Bounds on the size of Ar¹⁶⁺ in its 2³P state

Ar¹⁶⁺ has H = −½∇₁² − ½∇₂² − 18/r₁ − 18/r₂ + 1/r₁₂, in atomic units, in the continuum, with a fixed nucleus. ψ is its lowest ³P state of odd parity, 2³P. Enclose ⟨r₁ + r₂⟩ and ⟨r₁² + r₂²⟩, using Hylleraas trial functions φ: exponentials times polynomials in r₁, r₂ and r₁₂, integrated in interval arithmetic. Bounds are rounded outwards. Widths are taken from the printed bounds; other table entries, intermediate steps and diagnostics use unrounded values.

Temple's L is rounded down. The table's values of τ are rounded up.

Dropping the repulsion lowers every level, so the second ³P level of Ar¹⁶⁺ is above the bare 1s3p energy, β = −162(1 + 1/9) = −180. The 286-term function has the energy U = −198.510853151 and variance 3.28×10⁻⁵, so Temple gives L = U − 3.28×10⁻⁵/18.51 ≈ −198.51085493.

φ = z₂ exp(−18r₁ − 8.5r₂) − (1 ↔ 2) has E ≈ −198.494265, so by Eckart its angle to the 2³P state has tan θ ≤ τ = √((E − L)/(β − E)) = √(0.016590/18.494) ≈ 0.029951. Expanding ⟨ψ|A|φ⟩ about either state shows that their means differ by at most τ(Δ + Δ_ψ), with Δ and Δ_ψ the standard deviations of A in φ and ψ. For A ≥ 0, Cauchy–Schwarz also gives Weinhold's ⟨A⟩ ≥ (a − τΔ)²/(a(1 + τ²)). The gap limits Δ_ψ: Aψ holds the excitation energy ½⟨|∇A|²⟩, so Δ_ψ² ≤ ⟨|∇A|²⟩/(2(β − U)).

For A = r₁ + r₂, φ's direct term is 77/204 and its exchange term 0, so the mean is a ≈ 0.3775, with Δ = 0.1401. Here |∇A|² = 2, so Δ_ψ² ≤ 1/18.51, and ⟨A⟩ ≤ 0.3775 + 0.02995×(0.1401 + 0.2324) ≈ 0.3887. From below, ⟨A⟩ ≥ (0.3775 − 0.02995×0.1401)²/(0.3775×1.0009) > 0.3687.

For A = r₁² + r₂², φ's direct term is 3529/31212 and its exchange term 0, so the mean is a ≈ 0.1131, with Δ = 0.09730. Here |∇A|² = 4A, so Δ_ψ² ≤ 0.1080X for the unknown X = ⟨A⟩. Then X ≤ 0.1160 + 0.009845√X, and X ≤ 0.1194. From below, ⟨A⟩ ≥ (0.1131 − 0.02995×0.09730)²/(0.1131×1.0009) ≈ 0.1072.

Each row takes the same L, and all terms up to a total degree, with the exponents (18, 8.5) from degree 1 and (20, 11) from degree 6. The coefficients minimize E, but at degree 1 they are then rounded to two digits:
degree | terms | seconds | E − L | τ | ⟨r₁ + r₂⟩ in φ | in ψ | ⟨r₁² + r₂²⟩ in φ | in ψ
0 | 1 | 0.79 (mostly shared set-up) | 0.0166 | 0.0300 | 0.3775 | [0.368, 0.389] | 0.1131 | [0.107, 0.120]
1 | 4 | 0.13 | 0.00238 | 0.0114 | 0.3735 | [0.3703, 0.3778] | 0.1102 | [0.1080, 0.1126]
2 | 10 | 0.18 | 0.000414 | 0.00474 | 0.3739 | [0.3725, 0.3757] | 0.1107 | [0.1097, 0.1117]
3 | 20 | 0.35 | 7.70×10⁻⁵ | 0.00205 | 0.3739 | [0.3733, 0.3747] | 0.1106 | [0.11023, 0.11105]
4 | 35 | 0.56 | 1.79×10⁻⁵ | 0.000983 | 0.37390 | [0.37363, 0.37427] | 0.11062 | [0.11043, 0.11083]
6 | 84 | 2.8 | 2.01×10⁻⁶ | 0.000330 | 0.37390 | [0.37381, 0.37403] | 0.11062 | [0.11056, 0.11070]
8 | 165 | 7.8 | 1.80×10⁻⁶ | 0.000312 | 0.37390 | [0.37381, 0.37403] | 0.11062 | [0.11056, 0.11069]
10 | 286 | 22 | 1.77×10⁻⁶ | 0.000310 | 0.37390 | [0.37381, 0.37402] | 0.11062 | [0.11056, 0.11069]

The last intervals are 0.056% and 0.12% of their middles wide. From degree 6 on, most of E − L is Temple's own gap U − L, so that only a better L would help much. The largest function's spreads are 0.139 and 0.0954, against the bounds on Δ_ψ of 0.233 and 0.110. What follows uses the last row. Without the repulsion, ⟨r₁² + r₂²⟩ would be 11/108, so the repulsion multiplies it by [1.0854, 1.0868]. The standard deviation of r₁ lies in [0.14250, 0.14287].